Concavity in a coupling for a lattice exciton on an open chain of four sites

The bonds ⟨ij⟩ are 1–2, 2–3, 3–4. An electron hops with amplitude −t and a hole with −t′. They have energy U on the same site and V on bonded sites. Bound the lowest eigenvalue E(U) over the whole range given, and at its midpoint the ground-state mean O of dH/dU, which is the projector on sharing a site.
  (a) t = 1; t′ = 1; V = −2; −6 ≤ U ≤ −2
  (b) t = 1; t′ = 3; V = −1; −4 ≤ U ≤ 0
  (c) t = 1; t′ = 4; V = 0; −6 ≤ U ≤ −2

Bounds are rounded outwards (lower ones down, upper ones up). Percentages come from the rounded numbers as printed.

(a) Let ψ depend on the particles' sites, in the order named. No off-diagonal element is positive, so by Perron–Frobenius some ground state is nonnegative and has every symmetry. Up to the site permutation (1 4)(2 3), the amplitudes (with their weights) are ψ₁ on [1,1] (2), ψ₂ on [1,2] (2), ψ₃ on [1,3] (2), ψ₄ on [1,4] (2), ψ₅ on [2,1] (2), ψ₆ on [2,2] (2), ψ₇ on [2,3] (2), ψ₈ on [2,4] (2). The weight w counts the configurations that share an amplitude. H is symmetric for the squared norm Σ wψ², and ⟨H⟩ = Σ wψ(Hψ)/Σ wψ². On the amplitudes, H acts as
  (Hψ)₁ = Uψ₁ − ψ₂ − ψ₅
  (Hψ)₂ = −ψ₁ − 2ψ₂ − ψ₃ − ψ₆
  (Hψ)₃ = −ψ₂ − ψ₄ − ψ₇
  (Hψ)₄ = −ψ₃ − ψ₈
  (Hψ)₅ = −ψ₁ − 2ψ₅ − ψ₆ − ψ₈
  (Hψ)₆ = −ψ₂ − ψ₅ + Uψ₆ − 2ψ₇
  (Hψ)₇ = −ψ₃ − 2ψ₆ − 2ψ₇ − ψ₈
  (Hψ)₈ = −ψ₄ − ψ₅ − ψ₇

For any positive ψ, the lowest level is a weighted average of the entry-by-entry ratios Hψ/ψ, as the overlap of ψ with that nonnegative ground state shows. So the least ratio is a lower bound (Barta). Barta's bound at the two ends:
  at U = −6, ψ = (16, 11, 4, 2, 11, 39, 16, 4) gives Hψ = (−118, −81, −29, −8, −81, −288, −118, −29) and E ≥ −96/13 ≥ −7.39
  at U = −2, ψ = (23, 34, 19, 8, 34, 58, 52, 19) gives Hψ = (−114, −168, −94, −38, −168, −288, −258, −94) and E ≥ −144/29 ≥ −4.97
A minimum of linear functions is concave, so in between E lies above the chord through these bounds: E ≥ −3.76 + 0.605U.

The trial state (6, 6, 3, 1, 6, 15, 9, 3) gives
  E ≤ [−144 − 432 − 96 − 12 − 432 − 900 − 972 − 96 + (72 + 450)U]/(72 + 72 + 18 + 2 + 72 + 450 + 162 + 18) = (−3084 + 522U)/866,
so −6.180 ≤ E(−4) ≤ −5.97. The midpoint's ground state is a trial state at both ends, so E(midpoint ± s) ≤ E(midpoint) ± sO. Thus (−4.97 + 5.97)/2 ≤ O ≤ (−5.97 + 7.39)/2, or 0.500 ≤ O ≤ 0.710. Numerically (uncertified) E(−4) ≈ −5.976 and O ≈ 0.614, so the range is 34% of |O|.

(b) Now
  (Hψ)₁ = Uψ₁ − 3ψ₂ − ψ₅
  (Hψ)₂ = −3ψ₁ − ψ₂ − 3ψ₃ − ψ₆
  (Hψ)₃ = −3ψ₂ − 3ψ₄ − ψ₇
  (Hψ)₄ = −3ψ₃ − ψ₈
  (Hψ)₅ = −ψ₁ − ψ₅ − 3ψ₆ − ψ₈
  (Hψ)₆ = −ψ₂ − 3ψ₅ + Uψ₆ − 4ψ₇
  (Hψ)₇ = −ψ₃ − 4ψ₆ − ψ₇ − 3ψ₈
  (Hψ)₈ = −ψ₄ − ψ₅ − 3ψ₇

Barta's bound at the two ends:
  at U = −4, ψ = (19, 20, 14, 7, 25, 51, 35, 16) gives Hψ = (−161, −170, −116, −58, −213, −439, −301, −137) and E ≥ −439/51 ≥ −8.61
  at U = 0, ψ = (11, 19, 17, 10, 19, 28, 30, 17) gives Hψ = (−76, −131, −117, −68, −131, −196, −210, −119) and E ≥ −7
The chord gives E ≥ −7 + 0.4025U.

The trial state (5, 7, 5, 3, 8, 14, 12, 6) gives
  E ≤ [−290 − 714 − 420 − 126 − 976 − 2212 − 2184 − 564 + (50 + 392)U]/(50 + 98 + 50 + 18 + 128 + 392 + 288 + 72) = (−7486 + 442U)/1096,
so −7.805 ≤ E(−2) ≤ −7.63. The ends then give (−7 + 7.63)/2 ≤ O ≤ (−7.63 + 8.61)/2, or 0.315 ≤ O ≤ 0.490. Numerically E(−2) ≈ −7.641 and O ≈ 0.401, so the range is 44% of |O|.

(c) Now
  (Hψ)₁ = Uψ₁ − 4ψ₂ − ψ₅
  (Hψ)₂ = −4ψ₁ − 4ψ₃ − ψ₆
  (Hψ)₃ = −4ψ₂ − 4ψ₄ − ψ₇
  (Hψ)₄ = −4ψ₃ − ψ₈
  (Hψ)₅ = −ψ₁ − 4ψ₆ − ψ₈
  (Hψ)₆ = −ψ₂ − 4ψ₅ + Uψ₆ − 5ψ₇
  (Hψ)₇ = −ψ₃ − 5ψ₆ − 4ψ₈
  (Hψ)₈ = −ψ₄ − ψ₅ − 4ψ₇

Barta's bound at the two ends:
  at U = −6, ψ = (15, 13, 9, 5, 19, 45, 26, 12) gives Hψ = (−161, −141, −98, −48, −207, −489, −282, −128) and E ≥ −207/19 ≥ −10.90
  at U = −2, ψ = (21, 27, 24, 14, 32, 58, 48, 27) gives Hψ = (−182, −238, −212, −123, −280, −511, −422, −238) and E ≥ −53/6 ≥ −8.84
The chord gives E ≥ −7.81 + 0.515U.

The trial state (5, 5, 4, 2, 7, 15, 10, 5) gives
  E ≤ [−270 − 510 − 304 − 84 − 980 − 2490 − 1980 − 490 + (50 + 450)U]/(50 + 50 + 32 + 8 + 98 + 450 + 200 + 50) = (−7108 + 500U)/938,
so −9.870 ≤ E(−4) ≤ −9.71. The ends then give (−8.84 + 9.71)/2 ≤ O ≤ (−9.71 + 10.9)/2, or 0.435 ≤ O ≤ 0.595. Numerically E(−4) ≈ −9.715 and O ≈ 0.514, so the range is 31% of |O|.